A moment bootstrap for the Hubbard model on the honeycomb lattice at n = 3/4

Spin-½ electrons move on an infinite two-dimensional lattice with sites A and B in each cell. Each cell's bonds, with the far end's cell offset in brackets, are A–B, B–A(1,0), B–A(0,1). Each site has three bonds.

  H = −Σ_bonds t T_ij + Σ_sites U d_i,

with T_ij = Σ_σ (c†_iσ c_jσ + h.c.), n_i = n_i↑ + n_i↓ and d_i = n_i↑ n_i↓. Here t = 1 and U = 6. There are n = 3/4 electrons per site, or 3/2 per cell, and e is the ground-state energy per site. Which families of operators raise the lower bound on e most?

Bounds on e are rounded outwards (lower ones down, upper ones up). Gaps and percentages come from the rounded bounds.

For any operators O_a, the matrix ⟨O_a† O_b⟩ is positive semidefinite. The expectation values (moments) of a ground state averaged over the symmetries of H obey this. So the least energy of all symmetric moments that do, and that have the given density, is a lower bound, which a sum of squares certifies. Sites are named by position, so B10 is site B of cell (1,0). The equation of motion
  [c↑(A11), H] = −[c↑(B01) + c↑(B10) + c↑(B11)] + 6 n↓(A11) c↑(A11)
suggests which O to try.

Positive density matrices on single bonds, kept throughout, give e ≥ −1.6771. At that optimum the amplitudes g = ⟨c†_i↑ c_j↑⟩ around a site have Σg² = 3 × 0.349² ≈ 0.365, above Pauli's limit ⟨n↑⟩(1 − ⟨n↑⟩) = 0.375 × 0.625 ≈ 0.234. Operators are taken from windows: those of radius 0 to 3, counted in bonds, around the sites A00 B00 hold 2, 6, 14 and 24 sites. Taking as O every c_i and c†_i in the largest window gives −1.3472. That optimum has Σg² = 3 × 0.238² ≈ 0.170. The site is empty, spin up, spin down or doubly occupied with probabilities 0.2635, 0.3615, 0.3615 and 0.0135, for which Cauchy–Schwarz allows 0.3615(√0.2635 + √0.0135)² ≈ 0.143, so no state has these moments. Adding b_iσ = (2n_i,−σ − 1)c_iσ gives −1.0958. With windows of radius 0, 1, 2 and 3 this bound is −1.6771, −1.1401, −1.1048 and −1.0958.

Upper bounds come from trial states. Uncorrelated sites, filled at random so as to minimize just the on-site terms, have energy 0. A Hartree–Fock state in a doubled cell (local spins up to 0.38, a net spin of 0.12 per site, densities that differ by up to 0.37 on equivalent sites) gives e ≤ −0.6856. Separate strips holding 11/12 of the bonds, in matrix-product states of bond dimension 120, give e ≤ −0.8129. A gap is the distance from a lower bound to −0.8129, relative to the energy 0.8129 gained over the uncorrelated sites.

Each round now tries every remaining family and keeps the best. One-site operators fill the window of radius 3, and the others that of radius 2, which has 15 bonds. Here a pair i, j is a bond; a triple i, j, k is any three connected sites; l is two bonds from i; ñ_i = n_i − 1; S is the spin. Adjoints and all spin components are included. The 4-site ρ is the density matrix of the sites A00 B00 A01 A10. A ground state also has ⟨[H, O]⟩ = 0, which is tried for number-conserving O of low degree whose equation needs no new moments. Trials above a size limit were skipped. Each entry is the rise of the rounded lower bound, in percent of the distance 0.2829 from −1.0958 to the upper bound, and 0 stands for anything under 0.05.
family | new moments at first | round 1 | round 2 | round 3
{n_i, n_i², S_i, c†_i c_j} | 143 | 0.3 | 0 | 0
{c_i c_i, c_i c_j} | 50 | 0 | 0 | 0
ñ_i c_j | 90 | 9.5 | 1.8 | not tried
S_i c_j | 120 | 30.1 | kept | kept
c†_i c_j c_j | 90 | 1.6 | 0.7 | not tried
S_i S_j | 32 | 0.1 | 0 | 0
{c†_i b_j, b†_i b_j} | 259 | 0.5 | 0 | not tried
c†_i c_j c_k | 995 | 4.3 | 4.0 | kept
c†_i c_l | 110 | 0 | 0 | 0
S_i c_l | 266 | 7.9 | 2.5 | not tried
S_i S_l | 79 | 0 | 0 | 0
4-site ρ | 195 | 11.5 | 1.9 | not tried
⟨[H, O]⟩ = 0 | 0 | 0.1 | 0 | 0.1
Most of what 4-site ρ offered in round 1 is also supplied by S_i c_j. Most of what ñ_i c_j offered in round 1 is also supplied by S_i c_j.

In the ladder each row adds to those above it. The last columns are some uncertified means at one optimum. Sums and limits use their unrounded values.
added | moments | largest matrix | seconds for this solve alone | lower bound | gap | d_i | T_ij | S_i·S_j | Σg² | its Cauchy–Schwarz limit
bonds only | 10 | 4 | <0.1 | −1.6771 | 106% | 0.069 | 1.394 | −0.271 | 0.365 | 0.210
c_i | 24 | 24 | <0.1 | −1.3472 | 66% | 0.014 | 0.952 | −0.355 | 0.170 | 0.143
b_i | 54 | 48 | <0.1 | −1.0958 | 35% | 0.027 | 0.837 | −0.311 | 0.131 | 0.165
S_i c_j | 174 | 78 | 0.3 | −1.0106 | 24% | 0.033 | 0.807 | −0.155 | 0.122 | 0.175
c†_i c_j c_k | 1481 | 210 | 24 | −0.9992 | 23% | 0.034 | 0.804 | −0.146 | 0.121 | 0.176
⟨[H, O]⟩ = 0 | 1481 | 210 | 25 | −0.9990 | 23% | 0.036 | 0.808 | −0.144 | 0.122 | 0.177
A spin with three neighbours has Σ_j S_i·S_j ≥ −1.25. In the row 'b_i', a site holds a spin with probability 0.697, which allows −0.871, yet the sum is −0.934. The later rows respect this to 0.01.

From the bound −0.9990 after round 3, leaving out c_i costs 0.3816; b_i costs 0.2341; S_i c_j costs 0.0777; c†_i c_j c_k costs 0.0115; ⟨[H, O]⟩ = 0 costs 0.0002.

The gap 0.1861 of the best bound splits among the terms of H by the difference of their uncertified means:
term | coefficient per site | mean in the bound | in the best trial state | part of the gap
d_i | 6 | 0.036 | 0.037 | 0.006
T_ij | −1.5 | 0.808 | 0.688 | 0.180

Result: −0.9990 ≤ e ≤ −0.8129, a gap of 23%. The best mean-field energy found, −0.6856, is too high by 0.1273 to 0.3134.